Temple's inequality for the three-state quantum Potts model on a triangle with a tail

The bonds ⟨ij⟩ are 1–2, 1–3, 2–3, 3–4. Each site has one of three colours. A bond with equal colours has energy J, and each change of one site's colour has amplitude −h. Enclose the lowest eigenvalue E₀ for
  (a) J = 3; h = 2
  (b) J = 3 on 1–2, −6 on 3–4 and 2 elsewhere; h = 1 on sites 1, 2 and 2 elsewhere

Bounds on energies and overlaps are rounded outwards (lower ones down, upper ones up). Percentages come from the rounded numbers as printed.

(a) No off-diagonal element is positive, so by Perron–Frobenius some ground state is nonnegative and has every symmetry. Up to the site permutation (1 2), and renaming the colours, the amplitudes (with their weights) are ψ₁ on AAAA (3), ψ₂ on AAAB (6), ψ₃ on AABA (6), ψ₄ on AABB (6), ψ₅ on AABC (6), ψ₆ on ABAA (12), ψ₇ on ABAB (12), ψ₈ on ABAC (12), ψ₉ on ABCA (12), ψ₁₀ on ABCC (6). The weight w counts the configurations that share an amplitude. H is symmetric for the squared norm Σ wψ², and ⟨H⟩ = Σ wψ(Hψ)/Σ wψ². On the amplitudes, H acts as
  (Hψ)₁ = 12ψ₁ − 4ψ₂ − 4ψ₃ − 8ψ₆
  (Hψ)₂ = −2ψ₁ + 7ψ₂ − 2ψ₄ − 2ψ₅ − 4ψ₇ − 4ψ₈
  (Hψ)₃ = −2ψ₁ + ψ₃ − 2ψ₄ − 2ψ₅ − 4ψ₇ − 4ψ₉
  (Hψ)₄ = −2ψ₂ − 2ψ₃ + 6ψ₄ − 4ψ₅ − 4ψ₆ − 4ψ₁₀
  (Hψ)₅ = −2ψ₂ − 2ψ₃ − 4ψ₄ + 3ψ₅ − 4ψ₈ − 4ψ₉
  (Hψ)₆ = −2ψ₁ − 2ψ₄ + 4ψ₆ − 4ψ₇ − 2ψ₈ − 2ψ₉ − 2ψ₁₀
  (Hψ)₇ = −2ψ₂ − 2ψ₃ − 4ψ₆ + 3ψ₇ − 4ψ₈ − 4ψ₉
  (Hψ)₈ = −2ψ₂ − 2ψ₅ − 2ψ₆ − 4ψ₇ + ψ₈ − 2ψ₉ − 2ψ₁₀
  (Hψ)₉ = −2ψ₃ − 2ψ₅ − 2ψ₆ − 4ψ₇ − 2ψ₈ − 2ψ₉ − 2ψ₁₀
  (Hψ)₁₀ = −4ψ₄ − 4ψ₆ − 4ψ₈ − 4ψ₉ + 3ψ₁₀

Delete row and column 9. What is left maps (3, 4, 4, 4, 4, 4, 4, 5, 4) to (−28, −30, −34, −40, −40, −32, −40, −43, −40), so none of its levels is below the smallest entry-by-entry ratio of the second vector to the first (Barta). By interlacing, the second level of these equations is at least β = −10. Then ⟨(H − E₀)(H − β)⟩ ≥ 0 gives E₀ ≥ ⟨H⟩ − σ²/(β − ⟨H⟩), for a state of variance σ² with ⟨H⟩ < β (Temple), while E₀ ≤ ⟨H⟩.

ψ = (1, 2, 3, 2, 3, 2, 3, 3, 4, 3) has Hψ = (−24, −22, −37, −30, −37, −30, −37, −37, −48, −35), and
  ⟨ψ|ψ⟩ = 3 + 24 + 54 + 24 + 54 + 48 + 108 + 108 + 192 + 54 = 669
  ⟨ψ|Hψ⟩ = −72 − 264 − 666 − 360 − 666 − 720 − 1332 − 1332 − 2304 − 630 = −8346
  ⟨Hψ|Hψ⟩ = 1728 + 2904 + 8214 + 5400 + 8214 + 10800 + 16428 + 16428 + 27648 + 7350 = 105114
So ⟨H⟩ = −8346/669 = −2782/223 ≤ −12.4753 and σ² = 105114/669 − (8346/669)² ≈ 1.4871. In terms of the three sums, Temple's bound is (β⟨ψ|Hψ⟩ − ⟨Hψ|Hψ⟩)/(β⟨ψ|ψ⟩ − ⟨ψ|Hψ⟩), so E₀ ≥ [−10·(−8346) − 105114]/[−10·669 + 8346] = −1203/92 ≥ −13.0761.

ψ = (6, 7, 11, 9, 11, 9, 11, 11, 14, 11) has Hψ = (−72, −91, −141, −106, −139, −110, −139, −137, −178, −139), and
  ⟨ψ|ψ⟩ = 108 + 294 + 726 + 486 + 726 + 972 + 1452 + 1452 + 2352 + 726 = 9294
  ⟨ψ|Hψ⟩ = −1296 − 3822 − 9306 − 5724 − 9174 − 11880 − 18348 − 18084 − 29904 − 9174 = −116712
  ⟨Hψ|Hψ⟩ = 15552 + 49686 + 119286 + 67416 + 115926 + 145200 + 231852 + 225228 + 380208 + 115926 = 1466280
So ⟨H⟩ = −116712/9294 ≤ −12.5577 and σ² = 1466280/9294 − (116712/9294)² ≈ 0.0685. Then E₀ ≥ [−10·(−116712) − 1466280]/[−10·9294 + 116712] ≥ −12.5846. This state's squared overlap with the ground state is at least (β − ⟨H⟩)/(β − E₀) (Eckart), and so by the lower bound at least 0.989.

Hence −12.5846 ≤ E₀ ≤ −12.5577, a gap of 0.21% of the trial energy's depth below the best unsymmetrized configuration (at 0). Numerically (uncertified) E₀ ≈ −12.5620, so the lower bound has 84% of the slack.

(b) Now
  (Hψ)₁ = ψ₁ − 4ψ₂ − 4ψ₃ − 4ψ₆
  (Hψ)₂ = −2ψ₁ + 5ψ₂ − 2ψ₄ − 2ψ₅ − 2ψ₇ − 2ψ₈
  (Hψ)₃ = −2ψ₁ + ψ₃ − 2ψ₄ − 2ψ₅ − 2ψ₇ − 2ψ₉
  (Hψ)₄ = −2ψ₂ − 2ψ₃ − 3ψ₄ − 4ψ₅ − 2ψ₆ − 2ψ₁₀
  (Hψ)₅ = −2ψ₂ − 2ψ₃ − 4ψ₄ + 3ψ₅ − 2ψ₈ − 2ψ₉
  (Hψ)₆ = −ψ₁ − ψ₄ − 5ψ₆ − 4ψ₇ − 2ψ₈ − 2ψ₉ − ψ₁₀
  (Hψ)₇ = −ψ₂ − ψ₃ − 4ψ₆ + 2ψ₇ − 3ψ₈ − 3ψ₉
  (Hψ)₈ = −ψ₂ − ψ₅ − 2ψ₆ − 3ψ₇ − ψ₉ − 2ψ₁₀
  (Hψ)₉ = −ψ₃ − ψ₅ − 2ψ₆ − 3ψ₇ − ψ₈ − 2ψ₉ − 2ψ₁₀
  (Hψ)₁₀ = −2ψ₄ − 2ψ₆ − 4ψ₈ − 4ψ₉ − 6ψ₁₀

Delete row and column 9. What is left maps (3, 2, 2, 4, 2, 5, 3, 3, 5) to (−33, −20, −22, −48, −24, −55, −27, −33, −60), so β = −12.

ψ = (1, 1, 1, 2, 1, 3, 2, 2, 2, 4) has Hψ = (−19, −11, −15, −28, −17, −38, −22, −24, −28, −50), and
  ⟨ψ|ψ⟩ = 3 + 6 + 6 + 24 + 6 + 108 + 48 + 48 + 48 + 96 = 393
  ⟨ψ|Hψ⟩ = −57 − 66 − 90 − 336 − 102 − 1368 − 528 − 576 − 672 − 1200 = −4995
  ⟨Hψ|Hψ⟩ = 1083 + 726 + 1350 + 4704 + 1734 + 17328 + 5808 + 6912 + 9408 + 15000 = 64053
So ⟨H⟩ = −4995/393 = −1665/131 ≤ −12.7099 and σ² = 64053/393 − (4995/393)² ≈ 1.4426. Then E₀ ≥ [−12·(−4995) − 64053]/[−12·393 + 4995] = −457/31 ≥ −14.7420.

ψ = (4, 3, 4, 7, 4, 8, 5, 5, 6, 11) has Hψ = (−56, −35, −48, −89, −52, −104, −62, −66, −78, −140), and
  ⟨ψ|ψ⟩ = 48 + 54 + 96 + 294 + 96 + 768 + 300 + 300 + 432 + 726 = 3114
  ⟨ψ|Hψ⟩ = −672 − 630 − 1152 − 3738 − 1248 − 9984 − 3720 − 3960 − 5616 − 9240 = −39960
  ⟨Hψ|Hψ⟩ = 9408 + 7350 + 13824 + 47526 + 16224 + 129792 + 46128 + 52272 + 73008 + 117600 = 513132
So ⟨H⟩ = −39960/3114 = −2220/173 ≤ −12.8323 and σ² = 513132/3114 − (39960/3114)² ≈ 0.1126. Then E₀ ≥ [−12·(−39960) − 513132]/[−12·3114 + 39960] = −2801/216 ≥ −12.9676. This state's squared overlap with the ground state is at least 0.860.

Hence −12.9676 ≤ E₀ ≤ −12.8323, a gap of 2.0% of the trial energy's depth below the best unsymmetrized configuration (at −6). Numerically E₀ ≈ −12.8395, so the lower bound has 95% of the slack.